A lower bound worked in full for H₂NS⁻, (4e, 4o)

The model geometry is Cs, with these bond lengths in Å: N–S 1.83; each N–H 1.02. Angles: H1–N–H2 102°, H1–N–S 105°. H is the Coulomb Hamiltonian of 4 electrons in the 4 natural orbitals of a ¹A′ CASSCF/cc-pVDZ solution, with 11 inner orbitals (9 a′, 2 a″) kept full.

Orbitals (Cs labels; main atomic weights):
1 (a′): σ(N–H); N 2p 53%, H 1s 37%
2 (a″): σ(N–H); N 2p 57%, H 1s 41%
3 (a″): σ*(N–H); H 1s 56%, N 2p 38%
4 (a′): σ*(N–H); H 1s 53%, N 2p 20%

With E_pq = Σ_σ a†_pσ a_qσ, and leaving out the constant energy of the nuclei and inner orbitals, H = Σ h_pq E_pq + ½ Σ (pq|rs)(E_pq E_rs − δ_qr E_ps). The integrals below, rounded to whole millihartrees (mEh), define this finite model, whose lower bounds say nothing about the continuum. Those not related to them by permutation symmetry are zero.
h₁₁ = −2245, h₂₂ = −2006, h₃₃ = −1203, h₄₄ = −1279, h₁₄ = 322, h₂₃ = −257
(11|11) = 663, (22|22) = 582, (33|33) = 632, (44|44) = 664, (11|22) = 575, (11|33) = 577, (11|44) = 641, (22|33) = 584, (22|44) = 569, (33|44) = 599
(12|12) = 112, (13|13) = 47, (14|14) = 151, (23|23) = 144, (24|24) = 60, (34|34) = 114
(11|14) = −125, (11|23) = 72, (12|13) = −28, (12|24) = 37, (12|34) = −103, (13|24) = −52, (13|34) = 34, (14|22) = −80, (14|23) = −116, (14|33) = −99, (14|44) = −134, (22|23) = 87, (23|33) = 116, (23|44) = 77, (24|34) = −44

Enclose its lowest singlet energy E by a trial state and a certificate short enough to check.

Energy bounds are rounded outwards (lower ones down, upper ones up), and floors on eigenvalues and the certificate's constant are rounded down. Gaps come from the printed energies.

The determinant Φ with occupations |2200⟩ has E₀ = 2h₁₁ + 2h₂₂ + (11|11) + (22|22) + 4(11|22) − 2(12|12) = −5181. These orthogonal functions have its spin:
E₃₂E₄₁Φ, with squared norm 4 and coupling to Φ −2(13|24) + 4(14|23) = −360
E₃₂²Φ/2, with coupling to Φ (23|23) = 144, lies −2h₂₂ + 2h₃₃ − (22|22) + (33|33) − 4(11|22) + 4(11|33) + 2(12|12) − 2(13|13) = 1794 above it
E₄₁²Φ/2, with coupling to Φ (14|14) = 151
E₄₂²Φ/2, with coupling to Φ (24|24) = 60
E₃₁²Φ/2, with coupling to Φ (13|13) = 47
On Φ and these, H − E₀ has the lower triangle [0; −360, 8486; 144, −258, 1794; 151, −258, 0, 2013; 60, 310, 114, 112, 1722; 47, 310, 112, 114, 0, 2025]. The coefficients 1, 0.04, −0.07, −0.07, −0.03, −0.02 give E ≤ −5181 − 37.7567/1.0175 ≤ −5218.10. Full CI, which is numerically exact, gives E ≤ −5225.168, so the correlation energy E₀ − E is 44.168 mEh.

On 4 electrons, H is a sum over pairs of K = (h + h′)/3 + v, where h and h′ act on the pair's two electrons and v is their repulsion. A singlet has on average 3 singlet and 3 triplet pairs. Each costs at least K's lowest eigenvalue for its spin (the D condition). The normalized pair 11 has 2×(−2245)/3 + 663 = −833.7, and 12 has (−2245 − 2006)/3 + 575 ± 112. Here are K's blocks, as rounded lower triangles, each with a floor on its eigenvalues that was proved by exact elimination.
Singlet 11, 14, 22, 23, 33, 44: [−833.7; −25.0, −382.7; 112.0, 52.3, −755.3; −39.6, −155.0, 1.9, −341.7; 47.0, 48.1, 144.0, 42.9, −170.0; 151.0, −37.7, 60.0, −62.2, 114.0, −188.7] ≥ −933.9
Singlet 12, 13, 24, 34: [−730.0; −41.7, −525.3; 64.3, −219.0, −466.0; −168.0, 42.3, −52.7, −114.3] ≥ −781.0
Triplet 12, 13, 24, 34: [−954.0; 14.3, −619.3; 9.7, 13.0, −586.0; 64.0, 25.7, 35.3, −342.3] ≥ −961.2
Triplet 14, 23: [−684.7; −51.0, −629.7] ≥ −715.2
So E ≥ −3×933.9 − 3×961.2 = −5685.3, a gap of 1042% of the correlation energy.

Holes give the Q condition. The full shell has the Fock elements F₁₁ = −2245 + 663 + 2×575 − 112 + 2×577 − 47 + 2×641 − 151 = 1694, F₂₂ = −2006 + 582 + 2×575 − 112 + 2×584 − 144 + 2×569 − 60 = 1716, F₃₃ = −1203 + 632 + 2×577 − 47 + 2×584 − 144 + 2×599 − 114 = 2644, F₄₄ = −1279 + 664 + 2×641 − 151 + 2×569 − 60 + 2×599 − 114 = 2678, F₁₄ = −366 and F₂₃ = 316, and the energy tr(h + F) = 1999. Its 4 holes have −F for h and the same repulsion, and form 3 singlet and 3 triplet pairs.
Singlet 11, 14, 22, 23, 33, 44: [−466.3; −4.2, −665.3; 112.0, 52.3, −562.0; −39.6, −155.0, −25.9, −725.3; 47.0, 48.1, 144.0, 15.1, −1130.7; 151.0, −17.0, 60.0, −62.2, 114.0, −1121.3] ≥ −1264.8
Singlet 12, 13, 24, 34: [−449.7; −61.3, −822.0; 79.0, −219.0, −835.7; −168.0, 57.0, −72.3, −1061.0] ≥ −1113.8
Triplet 12, 13, 24, 34: [−673.7; −5.3, −916.0; −5.0, 13.0, −955.7; 64.0, 11.0, 15.7, −1289.0] ≥ −1296.7
Triplet 14, 23: [−967.3; −51.0, −1013.3] ≥ −1046.3
So E ≥ 1999 − 3×1264.8 − 3×1296.7 = −5685.5, a gap of 1042%.

Subtracting squares first does better. Let γ_pq = ⟨E_pq⟩ and Γ_pq,rs = Σ_στ ⟨a†_pσ a†_qτ a_sτ a_rσ⟩ = Γ_qp,sr = Γ_rs,pq in a real state, so that ⟨H⟩ = Σ h_pq γ_pq + ½ Σ (pr|qs) Γ_pq,rs. ‖B‖² is ⟨B†B⟩ summed over any spin components, and P†_pq = a†_p↑a†_q↓ + a†_q↑a†_p↓ (one term if p = q).
s₁ = ‖P†₁₂ + 0.21P†₂₄ − 0.12P†₃₄‖² = 2.117 − γ₁₁ − 1.0441γ₂₂ − 0.0144γ₃₃ − 0.0585γ₄₄ − 0.42γ₁₄ + 0.0504γ₂₃ + Γ₁₂,₁₂ + Γ₁₂,₂₁ + 0.0441Γ₂₄,₂₄ + 0.0441Γ₂₄,₄₂ + 0.0144Γ₃₄,₃₄ + 0.0144Γ₃₄,₄₃ + 0.42Γ₁₂,₂₄ − 0.24Γ₁₂,₃₄ + 0.42Γ₁₂,₄₂ − 0.24Γ₁₂,₄₃ − 0.0504Γ₂₄,₃₄ − 0.0504Γ₂₄,₄₃
s₂ = ‖P†₂₂ + 0.65P†₁₁ + 0.12P†₃₃ + 0.11P†₄₄‖² = 1.449 − 0.4225γ₁₁ − γ₂₂ − 0.0144γ₃₃ − 0.0121γ₄₄ + 0.21125Γ₁₁,₁₁ + 0.5Γ₂₂,₂₂ + 0.0072Γ₃₃,₃₃ + 0.00605Γ₄₄,₄₄ + 0.65Γ₁₁,₂₂ + 0.078Γ₁₁,₃₃ + 0.0715Γ₁₁,₄₄ + 0.12Γ₂₂,₃₃ + 0.11Γ₂₂,₄₄ + 0.0132Γ₃₃,₄₄
s₃ = ‖P†₁₄ + 0.44P†₂₂ + 0.33P†₂₃‖² = 2.4114 − γ₁₁ − 0.3025γ₂₂ − 0.1089γ₃₃ − γ₄₄ − 0.2904γ₂₃ + Γ₁₄,₁₄ + Γ₁₄,₄₁ + 0.0968Γ₂₂,₂₂ + 0.1089Γ₂₃,₂₃ + 0.1089Γ₂₃,₃₂ + 0.88Γ₁₄,₂₂ + 0.66Γ₁₄,₂₃ + 0.66Γ₁₄,₃₂ + 0.2904Γ₂₂,₂₃
s₄ = ‖E₁₄ − 0.94E₂₃ + 0.16E₄₁ − 0.15E₃₂‖² = 0.0256γ₁₁ + 0.0225γ₂₂ + 0.8836γ₃₃ + γ₄₄ + 1.0256Γ₁₄,₄₁ + 0.9061Γ₂₃,₃₂ + 0.32Γ₁₁,₄₄ − 0.6008Γ₁₂,₄₃ − 1.928Γ₁₃,₄₂ + 0.282Γ₂₂,₃₃
s₅ = ‖P†₁₁ − 0.65P†₂₂ + 0.07P†₄₄ − 0.02P†₃₃‖² = 1.4278 − γ₁₁ − 0.4225γ₂₂ − 0.0004γ₃₃ − 0.0049γ₄₄ + 0.5Γ₁₁,₁₁ + 0.21125Γ₂₂,₂₂ + 0.0002Γ₃₃,₃₃ + 0.00245Γ₄₄,₄₄ − 0.65Γ₁₁,₂₂ − 0.02Γ₁₁,₃₃ + 0.07Γ₁₁,₄₄ + 0.013Γ₂₂,₃₃ − 0.0455Γ₂₂,₄₄ − 0.0014Γ₃₃,₄₄
s₆ = ‖E₁₃ − 0.94E₂₄ + 0.35E₃₄ − 0.14E₂₁‖² = 0.0196γ₁₁ + γ₃₃ + 1.0061γ₄₄ + 0.2632γ₁₄ + 0.0196Γ₁₂,₂₁ + Γ₁₃,₃₁ + 0.8836Γ₂₄,₄₂ + 0.1225Γ₃₄,₄₃ − 0.28Γ₁₁,₂₃ + 0.2632Γ₁₂,₂₄ − 0.098Γ₁₃,₂₄ − 1.88Γ₁₄,₃₂ + 0.7Γ₁₄,₃₃ − 0.658Γ₂₄,₄₃
s₇ = ‖E₁₃ + 0.42E₄₃ − 0.31E₁₂‖² = 0.0961γ₂₂ + 1.1764γ₃₃ − 0.62γ₂₃ + 0.0961Γ₁₂,₂₁ + Γ₁₃,₃₁ + 0.1764Γ₃₄,₄₃ − 0.62Γ₁₂,₃₁ − 0.2604Γ₁₃,₂₄ + 0.84Γ₁₃,₃₄
s₈ = ‖E₂₄ + 0.79E₁₃ − 0.56E₂₁ + 0.23E₃₄‖² = 0.3136γ₁₁ + 0.6241γ₃₃ + 1.0529γ₄₄ − 1.12γ₁₄ + 0.3136Γ₁₂,₂₁ + 0.6241Γ₁₃,₃₁ + Γ₂₄,₄₂ + 0.0529Γ₃₄,₄₃ − 0.8848Γ₁₁,₂₃ − 1.12Γ₁₂,₂₄ − 0.2576Γ₁₃,₂₄ + 1.58Γ₁₄,₃₂ + 0.3634Γ₁₄,₃₃ + 0.46Γ₂₄,₄₃

In ⟨H⟩ − 204.8s₁ − 334.1s₂ − 84s₃ − 213s₄ − 169s₅ − 82s₆ − 81.3s₇ − 32s₈, these coefficients change:
constant: −2.117×204.8 − 1.449×334.1 − 2.4114×84 − 1.4278×169 ≥ −1361.53
γ₁₁: −2245 + 204.8 + 0.4225×334.1 + 84 − 0.0256×213 + 169 − 0.0196×82 − 0.3136×32 ≈ −1663.14
γ₂₂: −2006 + 1.0441×204.8 + 334.1 + 0.3025×84 − 0.0225×213 + 0.4225×169 − 0.0961×81.3 ≈ −1373.86
γ₃₃: −1203 + 0.0144×204.8 + 0.0144×334.1 + 0.1089×84 − 0.8836×213 + 0.0004×169 − 82 − 1.1764×81.3 − 0.6241×32 ≈ −1571.84
γ₄₄: −1279 + 0.0585×204.8 + 0.0121×334.1 + 84 − 213 + 0.0049×169 − 1.0061×82 − 1.0529×32 ≈ −1507.34
γ₁₄: 644 + 0.42×204.8 − 0.2632×82 + 1.12×32 ≈ 744.27
γ₂₃: −514 − 0.0504×204.8 + 0.2904×84 + 0.62×81.3 ≈ −449.52
Γ₁₁,₁₁: 331.5 − 0.21125×334.1 − 0.5×169 ≈ 176.42
Γ₁₂,₁₂: 575 − 204.8 = 370.2
Γ₁₂,₂₁: 112 − 204.8 − 0.0196×82 − 0.0961×81.3 − 0.3136×32 ≈ −112.26
Γ₁₃,₃₁: 47 − 82 − 81.3 − 0.6241×32 ≈ −136.27
Γ₁₄,₁₄: 641 − 84 = 557
Γ₁₄,₄₁: 151 − 84 − 1.0256×213 ≈ −151.45
Γ₂₂,₂₂: 291 − 0.5×334.1 − 0.0968×84 − 0.21125×169 ≈ 80.12
Γ₂₃,₂₃: 584 − 0.1089×84 ≈ 574.85
Γ₂₃,₃₂: 144 − 0.1089×84 − 0.9061×213 ≈ −58.15
Γ₂₄,₂₄: 569 − 0.0441×204.8 ≈ 559.97
Γ₂₄,₄₂: 60 − 0.0441×204.8 − 0.8836×82 − 32 ≈ −53.49
Γ₃₃,₃₃: 316 − 0.0072×334.1 − 0.0002×169 ≈ 313.56
Γ₃₄,₃₄: 599 − 0.0144×204.8 ≈ 596.05
Γ₃₄,₄₃: 114 − 0.0144×204.8 − 0.1225×82 − 0.1764×81.3 − 0.0529×32 ≈ 84.97
Γ₄₄,₄₄: 332 − 0.00605×334.1 − 0.00245×169 ≈ 329.56
Γ₁₁,₂₂: 112 − 0.65×334.1 + 0.65×169 ≈ 4.69
Γ₁₁,₂₃: −56 + 0.28×82 + 0.8848×32 ≈ −4.73
Γ₁₁,₃₃: 47 − 0.078×334.1 + 0.02×169 ≈ 24.32
Γ₁₁,₄₄: 151 − 0.0715×334.1 − 0.32×213 − 0.07×169 ≈ 47.12
Γ₁₂,₂₄: 74 − 0.42×204.8 − 0.2632×82 + 1.12×32 ≈ 2.24
Γ₁₂,₃₁: −56 + 0.62×81.3 ≈ −5.59
Γ₁₂,₃₄: −104 + 0.24×204.8 ≈ −54.85
Γ₁₂,₄₂: −160 − 0.42×204.8 ≈ −246.02
Γ₁₂,₄₃: −232 + 0.24×204.8 + 0.6008×213 ≈ −54.88
Γ₁₃,₂₄: −206 + 0.098×82 + 0.2604×81.3 + 0.2576×32 ≈ −168.55
Γ₁₃,₃₄: 68 − 0.84×81.3 ≈ −0.29
Γ₁₃,₄₂: −232 + 1.928×213 ≈ 178.66
Γ₁₄,₂₂: 74 − 0.88×84 = 0.08
Γ₁₄,₂₃: −206 − 0.66×84 = −261.44
Γ₁₄,₃₂: −104 − 0.66×84 + 1.88×82 − 1.58×32 = −55.84
Γ₁₄,₃₃: 68 − 0.7×82 − 0.3634×32 ≈ −1.03
Γ₂₂,₂₃: 174 − 0.2904×84 ≈ 149.61
Γ₂₂,₃₃: 144 − 0.12×334.1 − 0.282×213 − 0.013×169 ≈ 41.65
Γ₂₂,₄₄: 60 − 0.11×334.1 + 0.0455×169 ≈ 30.94
Γ₂₄,₃₄: 154 + 0.0504×204.8 ≈ 164.32
Γ₂₄,₄₃: −88 + 0.0504×204.8 + 0.658×82 − 0.46×32 ≈ −38.44
Γ₃₃,₄₄: 114 − 0.0132×334.1 + 0.0014×169 ≈ 109.83
Sharing each, unrounded, among its equal moments gives new integrals, and a new K.
Singlet 11, 14, 22, 23, 33, 44: [−755.92; −1.35, −651.28; 4.69, 0.06, −755.67; −3.34, −158.64, −0.17, −465.20; 24.32, −0.73, 41.65, 58.10, −420.77; 47.12, −14.08, 30.94, −62.23, 109.83, −345.77] ≥ −761.77
Singlet 12, 13, 24, 34: [−754.39; −5.72, −637.60; 2.16, 5.06, −453.92; −54.86, 24.90, −11.98, −345.37] ≥ −761.67
Triplet 12, 13, 24, 34: [−529.88; −0.12, −365.06; 0.08, −173.61, −346.95; 0.01, −25.19, 26.46, −515.32] ≥ −529.91
Triplet 14, 23: [−348.37; −102.80, −348.90] ≥ −451.44
So E ≥ −1361.53 − 3×761.77 − 3×529.91 = −5236.57, a gap of 26%, and with the short trial state −5236.57 ≤ E ≤ −5218.10.

What each square buys, with the weights optimized afresh each time:
square | E ≥ with those up to it | E ≥ with all but it
s₁ | −5519 | −5418.3
s₂ | −5363.3 | −5460
s₃ | −5313.0 | −5291.2
s₄ | −5299.4 | −5307.5
s₅ | −5271.5 | −5276.3
s₆ | −5254.8 | −5245.1
s₇ | −5249.8 | −5254.3
s₈ | −5236.4 | −5249.8

A semidefinite program over all squares of aa, a†a† and a†a (DQG) certifies −5226.414 (a gap of 2.8%, in 0.06 s). Adding T1 and T2′, the sums of two squares of cubic operators whose three-electron terms cancel, gives −5225.196 (a gap of 0.063%, in 0.2 s).